A moment hierarchy for spins 3/2 on an octagonal antiprism

All 16 sites have spin s = 3/2. H = Σ J Sᵢ·Sⱼ over 32 bonds:
J = 1 on the path 1–2–…–16, 1–8, 1–9, 1–10, 2–10, 2–11, 3–11, 3–12, 4–12, 4–13, 5–13, 5–14, 6–14, 6–15, 7–15, 7–16, 8–16, 9–16
It has 4.3×10⁹ states and 32 site symmetries. Enclose its ground-state energy E₀.

Bounds, including those in the coupled state's steps, are rounded outwards (lower ones down, upper ones up), and μ is rounded up. Gaps and percentages come from the printed bounds.

Luttinger–Tisza. The matrix J has det(x − J) = x(x + 2)²(x − 4)(x² − 2)²(x⁴ − 8x² − 8x − 2)². Its lowest eigenvalue is about −2.1796 (2-fold), so J + μ ⪰ 0 for μ = 2.18. Then H + ½Σ μSᵢ² is a sum of squares, and E₀ ≥ −½Σ μ s(s+1) = −½(16×2.18×3.75) ≥ −65.400. With s² instead, unentangled states have ⟨H⟩ ≥ −39.240.

Or split H into solvable pieces and their symmetry images, and add up the minima. S(A) sums the spins on the sites A:
  0.25 S₁·S(2,8) ≥ −0.25×(3/2)×(3 + 1) = −1.5 [16 images]
  0.25 S(1,2,10)² ≥ 0.25×(1/2)×(3/2) = 0.1875 [16 images]
Pairs in several pieces get their full J: 0.5 + 2×0.25 = 1 on 1–2; 2×0.5 = 1 on 1–9 (and pairs equivalent by symmetry). Subtract the squares' s(s+1) terms, 12×3.75 = 45. So E₀ ≥ −16×1.5 + 16×0.1875 − 45 = −66. Luttinger–Tisza's optimum would make 0.25 S(1,2,10)² ≈ 0.05, below its minimum.

From above, couple spins of sizes a and b to c (a ⊗ b → c), step by step. In a coupled state Sᵢ acts as gᵢS(A) (projection theorem), with g = 1 at first. Joining A to B adds the energy K times the product S(A)·S(B), where K = Σ J gᵢgⱼ over the bonds between them:
  Align S(1,16) to 3: g = 1/2.
  Align S(2,9) to 3: g = 1/2.
  Align S(3,10) to 3: g = 1/2.
  Align S(5,12) to 3: g = 1/2.
  Align S(6,13) to 3: g = 1/2.
  Align S(7,14) to 3: g = 1/2.
  Align S(8,15) to 3: g = 1/2.
  S(3,10) with S₁₁, 3 ⊗ 3/2 → 3/2: product (3.75 − 12 − 3.75)/2 = −6, K = 2×1×(1/2) = 1, energy −6; g scales by (12 − 6)/3.75 = 8/5 and −3/5.
  S(2,9) with S(3,10,11), 3 ⊗ 3/2 → 3/2: product (3.75 − 12 − 3.75)/2 = −6, K = 3×1×(1/2)×(4/5) + 1×(−3/5)×(1/2) = 0.9, energy −5.4; g scales by (12 − 6)/3.75 = 8/5 and −3/5.
  S(1,16) with S(2,3,9,10,11), 3 ⊗ 3/2 → 3/2: product (3.75 − 12 − 3.75)/2 = −6, K = 3×1×(1/2)×(4/5) + 1×(−12/25)×(1/2) = 0.96, energy −5.76; g scales by (12 − 6)/3.75 = 8/5 and −3/5.
  S(1,2,3,9,10,11,16) with S(8,15), 3/2 ⊗ 3 → 3/2: product (3.75 − 3.75 − 12)/2 = −6, K = 3×1×(1/2)×(4/5) + 1×(−12/25)×(1/2) = 0.96, energy −5.76; g scales by (3.75 − 6)/3.75 = −3/5 and 8/5.
  S₄ with S(5,12), 3/2 ⊗ 3 → 3/2: product (3.75 − 3.75 − 12)/2 = −6, K = 2×1×(1/2) = 1, energy −6; g scales by (3.75 − 6)/3.75 = −3/5 and 8/5.
  S(1,2,3,8,9,10,11,15,16) with S(7,14), 3/2 ⊗ 3 → 3/2: product (3.75 − 3.75 − 12)/2 = −6, K = 3×1×(1/2)×(4/5) + 1×(−12/25)×(1/2) = 0.96, energy −5.76; g scales by (3.75 − 6)/3.75 = −3/5 and 8/5.
  S(1,2,3,7…11,14,15,16) with S(4,5,12), 3/2 ⊗ 3/2 → 3: product (12 − 3.75 − 3.75)/2 = 2.25, K = 1×(−3/5)×(324/3125) + 1×(324/3125)×(4/5) + 1×(−243/3125)×(4/5) + 1×(4/5)×(4/5) < 0.5986, energy < 1.347; g scales by 1/2 and 1/2.
  S(1…5,7…12,14,15,16) with S(6,13), 3 ⊗ 3 → 0: product (0 − 12 − 12)/2 = −12, K = 1×(−3/10)×(1/2) + 6×1×(2/5)×(1/2) + 1×(−6/25)×(1/2) = 0.93, energy −11.16.
So E₀ ≤ −2×6 − 5.4 − 3×5.76 + 1.347 − 11.16 = −44.493, with S = 0.

Matrix-product states of spin 0 keeping 10, 30, 100 and 300 multiplets (16 s) certify E₀ ≤ −46.770, −48.559, −48.923 and −48.953. From below, minimize ⟨H⟩ over moments that obey ⟨O†O⟩ ≥ 0 for O in a growing span of operators, and two commutator conditions that any ground state meets. Quadratics are Sᵢ·Sⱼ, Sᵢ×Sⱼ and the symmetric traceless tensors SᵢᵃSⱼᵇ (also with i = j). Gaps are relative to the best trial energy, −48.953:
  the identity and the 16 spins, which is Luttinger–Tisza with the best μ (8 moments, <0.1 s): E₀ ≥ −65.388, gap 34%
  + quadratics on the 32 bonds (90 moments, 0.1 s): E₀ ≥ −51.400, gap 5.0%
  + quadratics on 64 pairs within distance 2 (210 moments, 0.2 s): E₀ ≥ −50.947, gap 4.1%
  + quadratics on all 120 pairs (284 moments, 0.6 s): E₀ ≥ −50.675, gap 3.5%
  + ⟨[H, Sᵢ·Sⱼ×Sₖ]⟩ = 0 (284 moments, 0.5 s): E₀ ≥ −50.635, gap 3.4%
  + ⟨[O†, [H, O]]⟩ ≥ 0 (284 moments, 2 s): E₀ ≥ −50.312, gap 2.8%
  + Sᵢ(Sⱼ·Sₖ) and Sᵢ·Sⱼ×Sₖ on connected sites (1345 moments, 5 s): E₀ ≥ −49.527, gap 1.2%
So −3.0955 ≤ E₀/16 ≤ −3.0595. Entanglement gains at least −39.24 + 48.953 = 9.713, and the enclosure's width, 0.574, is 5.9% of that.

The quadratics gain 14.713 in reaching −50.675. That bound falls to −52.371 (12% of the gain lost) without Sᵢ·Sⱼ, falls to −59.984 (63% of the gain lost) without Sᵢ×Sⱼ and falls to −50.708 (under 1% of the gain lost) without the tensors.

Uncertified mean ⟨Sᵢ·Sⱼ⟩ in the last relaxation (trial state in brackets), for 104 of the 120 pairs:
  distance 1: −2.21 (−2.08) on 16 pairs like 1–2, −0.88 (−0.98) on 16 pairs like 1–9
  distance 2: 0.48 (0.25) on 16 pairs like 1–3, 1.54 (1.68) on 16 pairs like 1–11
  distance 3: 0.59 (0.92) on 16 pairs like 1–4, −1.42 (−1.56) on 16 pairs like 1–12
  distance 4: −1.02 (−1.39) on 8 pairs like 1–5
The pieces' gap of 35% arises as the trial state's unrounded correlations give 0.25 S₁·S(2,8) ≈ −1.04 against −1.5 and 0.25 S(1,2,10)² ≈ 0.79 against 0.1875.

With ⟨H⟩ at most the trial energy, quadratics and commutators certify that in any ground state ⟨Sᵢ·Sⱼ⟩, averaged over the 16 pairs like 1–9, is in [−1.26, −0.31], out of [−3.75, 2.25]. Likewise S(S+1) ≤ 7.3, so the total spin is at most 2.